The lowest σ level of LiHe⁴⁺ at R = 1.1, by local energies

In atomic units and in the 3D continuum, one electron has h = −∇²/2 − 3/r₁ − 2/r₂, with the two centres fixed 1.1 apart. Bound its lowest energy E.

Final and intermediate bounds are rounded outwards (lower ones down, upper ones up), with their coefficients and those of P rounded in the safe direction. Gaps come from the printed bounds.

1. The united atom. Giving the centres 3/5 and 2/5 of the kinetic energy makes h an average of two atoms of charge 5: E ≥ −5²/2 = −12.5.

2. Separation. Put ξ = (r₁ + r₂)/1.1, η = (r₂ − r₁)/1.1, x = (1 − η)/2 and ψ = (ξ + c)^σ·e^(βη − pξ)P(x), with σ = 5.5/(2p) − 1. Then hψ/ψ + 2p²/1.1² = (GP/P − f)/(2r₁r₂), where y = 1/(ξ + c),
f = σ[2pc + σ + 1 − 2(p(c² − 1) + cσ)y + (σ − 1)(c² − 1)y²] and GP = x(1 − x)(4(p² − β²)P + 4βP′ − P″) + (1 − 2x)((2β − 1.1)P − P′).
By Barta's inequality, P > 0 and GP ≥ P·max f prove that h is at least −2p²/R², with R the distance between the centres. P comes from the power series, and a polynomial is nonnegative on [0, 1] if its coefficients' running sums are.
At p = 2.3, σ = 5.5/4.6 − 1 ≈ 0.19565, and c = 1 gives f ≤ 1.14 − 0.07y ≤ 1.14 for 0 < y ≤ 1/2.
With β = 0.8, P = 1 − 0.7x + 3.6x² has GP − 1.14P = 0.06 + 0.008x + 13.656x² + 53.34x³ − 66.96x⁴, with running sums 0.06, 0.068, 13.724, 67.064, 0.104.
So E ≥ −2·2.3²/1.1² = −1058/121 ≥ −8.7439.
At p = 2.08, σ = 5.5/4.16 − 1 ≈ 0.32212, and c = 0.9 gives f ≤ 1.632 + 0.068y + 0.042y² ≤ 1.680 for 0 < y ≤ 1/1.9.
With β = 1, P = 1 − 0.8x + 1.8x² + 0.5x³ + 1.7x⁴ has GP − 1.680P = 0.02 + 0.1296x − 0.01408x² + 1.36456x³ + 35.67672x⁴ − 14.29328x⁵ − 22.61952x⁶, with running sums 0.02, 0.1496, 0.13552, 1.50008, 37.1768, 22.88352, 0.264.
So E ≥ −2·2.08²/1.1² ≥ −7.1511.
At p = 2.01, σ = 5.5/4.02 − 1 ≈ 0.36816, and c = 0.9 gives f ≤ 1.836 + 0.038y + 0.045y² ≤ 1.869 for 0 < y ≤ 1/1.9.
With β = 1, P = 1 − 0.97x + 1.37x² − 0.06x³ + 0.85x⁴ + 0.53x⁵ has GP − 1.869P = 0.001 + 0.00033x + 0.062482x² + 0.047476x³ − 0.035022x⁴ + 21.922394x⁵ − 15.445328x⁶ − 6.445012x⁷, with running sums 0.001, 0.00133, 0.063812, 0.111288, 0.076266, 21.99866, 6.553332, 0.10832.
So E ≥ −2·2.01²/1.1² ≥ −6.6779.
At p = 1.99, σ = 5.5/3.98 − 1 ≈ 0.38191, and c = 0.915 gives f ≤ 1.9186 − 0.0194y + 0.0385y² ≤ 1.9190 for 0 < y ≤ 1/1.915.
With β = 1.1, P = 1 − 0.82x + 1.05x² + 0.01x³ + 0.57x⁴ + 0.38x⁵ + 0.39x⁶ has GP − 1.9190P = 0.001 + 0.02398x − 0.018678x² + 0.144558x³ − 0.129246x⁴ + 0.283004x⁵ + 15.070514x⁶ − 11.043996x⁷ − 4.290156x⁸, with running sums 0.001, 0.02498, 0.006302, 0.15086, 0.021614, 0.304618, 15.375132, 4.331136, 0.04098.
So E ≥ −2·1.99²/1.1² ≥ −6.5457.

3. A trial state. Take e^(−1.8ξ)Y with Y = 1 + η + 1.2η² + 0.5η³. The volume element is (ξ² − η²)dξ dη. So for charges Z₁ and Z₂ and a decay rate w in ξ, ⟨h⟩ = 2⟨w²(ξ² − 1) + (1 − η²)Y′²/Y² − R(Z₁ + Z₂)ξ − R(Z₁ − Z₂)η⟩/(R²⟨ξ² − η²⟩), with separate averages over ξ and η. The weight e^(−3.6ξ) on ξ > 1 gives ⟨ξ⟩ = 23/18 and ⟨ξ²⟩ = 277/162. Also
Y² = 1 + 2η + 3.4η² + 3.4η³ + 2.44η⁴ + 1.2η⁵ + 0.25η⁶ and (1 − η²)Y′² = 1 + 4.8η + 7.76η² + 2.4η³ − 6.51η⁴ − 7.2η⁵ − 2.25η⁶.
The weight Y² has mean 27899/10500 on |η| < 1, and gives ⟨η⟩ = 15940/27899, ⟨η²⟩ = 43775/83697 and ⟨(1 − η²)Y′²/Y²⟩ = 20614/27899. So
⟨h⟩ ≈ 2(1.8²·0.70988 + 0.738880 − 5.5·1.27778 − 1.1·0.571347)/(1.1²(1.70988 − 0.523018)), and ⟨h⟩ ≤ −6.4304.

Result: −6.5457 ≤ E ≤ −6.4304. Relative to the trial state's total binding, 6.4304, the gaps are 94.4% (united atom), 36.0% (P of degree 2), 11.2% (P of degree 4), 3.8% (P of degree 5) and 1.8% (P of degree 6). Numerical separation gives −6.4359 (uncertified), 0.1098 above the lower bound and 0.0055 below the upper. At p = 1.99, the best functions of ξ and η would have max f ≈ 1.91786 and min GP/P ≈ 1.99574 (uncertified), where the proof has 1.9190 for both.
With the centres' own energy 6/1.1, the total lies between −1.0912 and −0.9758, at least 3.4088 above the separated limit −9/2.

Second case. One electron has h = −∇²/2 − 3/r₁ − 2/r₂, with the two centres fixed 1.6 apart.

1. The united atom. As in the last case.

2. Separation. Put ξ = (r₁ + r₂)/1.6, η = (r₂ − r₁)/1.6, x = (1 − η)/2 and ψ = (ξ + c)^σ·e^(βη − pξ)P(x), with σ = 8/(2p) − 1. Then hψ/ψ + 2p²/1.6² = (GP/P − f)/(2r₁r₂), where y = 1/(ξ + c),
f = σ[2pc + σ + 1 − 2(p(c² − 1) + cσ)y + (σ − 1)(c² − 1)y²] and GP = x(1 − x)(4(p² − β²)P + 4βP′ − P″) + (1 − 2x)((2β − 1.6)P − P′).
At p = 3.2, σ = 8/6.4 − 1 = 0.25, and c = 1 gives f ≤ 1.92 − 0.12y ≤ 1.92 for 0 < y ≤ 1/2.
With β = 1.5, P = 1 − 0.6x + 6.1x² + 6.7x³ + 20x⁴ has GP − 1.92P = 0.08 + 0.272x + 0.472x² + 1.368x³ + 749.416x⁴ − 110.932x⁵ − 639.2x⁶, with running sums 0.08, 0.352, 0.824, 2.192, 751.608, 640.676, 1.476.
So E ≥ −2·3.2²/1.6² = −8.
At p = 2.83, σ = 8/5.66 − 1 ≈ 0.41343, and c = 0.9 gives f ≤ 2.691 + 0.137y + 0.047y² ≤ 2.777 for 0 < y ≤ 1/1.9.
With β = 1.7, P = 1 − 0.98x + 2.3x² + 1.38x³ + 4.43x⁴ + 6.11x⁵ + 8.64x⁶ has GP − 2.777P = 0.003 + 0.00906x + 0.063212x² + 0.083708x³ + 0.060338x⁴ + 0.03711x⁵ + 511.613728x⁶ − 331.812732x⁷ − 176.909184x⁸, with running sums 0.003, 0.01206, 0.075272, 0.15898, 0.219318, 0.256428, 511.870156, 180.057424, 3.14824.
So E ≥ −2·2.83²/1.6² ≥ −6.257.

3. A trial state. Take e^(−2.5ξ)Y with Y = 1 + 1.6η + 2η² + 2η³ + 1.3η⁴. The weight e^(−5ξ) on ξ > 1 gives ⟨ξ⟩ = 1.2 and ⟨ξ²⟩ = 1.48. Also
Y² = 1 + 3.2η + 6.56η² + 10.4η³ + 13η⁴ + 12.16η⁵ + 9.2η⁶ + 5.2η⁷ + 1.69η⁸ and (1 − η²)Y′² = 2.56 + 12.8η + 32.64η² + 51.84η³ + 42.4η⁴ − 2.24η⁵ − 50.56η⁶ − 62.4η⁷ − 27.04η⁸.
The weight Y² has mean 45919/6300 on |η| < 1, and gives ⟨η⟩ = 34408/45919, ⟨η²⟩ ≈ 0.64186 and ⟨(1 − η²)Y′²/Y²⟩ = 73664/45919. So
⟨h⟩ ≈ 2(2.5²·0.48 + 1.6042 − 8·1.2 − 1.6·0.74932)/(1.6²(1.48 − 0.64186)), and ⟨h⟩ ≤ −5.774.

Result: −6.257 ≤ E ≤ −5.774. Relative to the trial state's total binding, 5.774, the gaps are 116% (united atom), 38.6% (P of degree 4) and 8.4% (P of degree 6). Numerical separation gives −5.778 (uncertified). At p = 2.83, the best functions of ξ and η would have max f ≈ 2.7671 and min GP/P ≈ 3.2635 (uncertified), where the proof has 2.777 for both.
With the centres' own energy 6/1.6, the total lies between −2.507 and −2.024, at least 1.993 above the separated limit −9/2.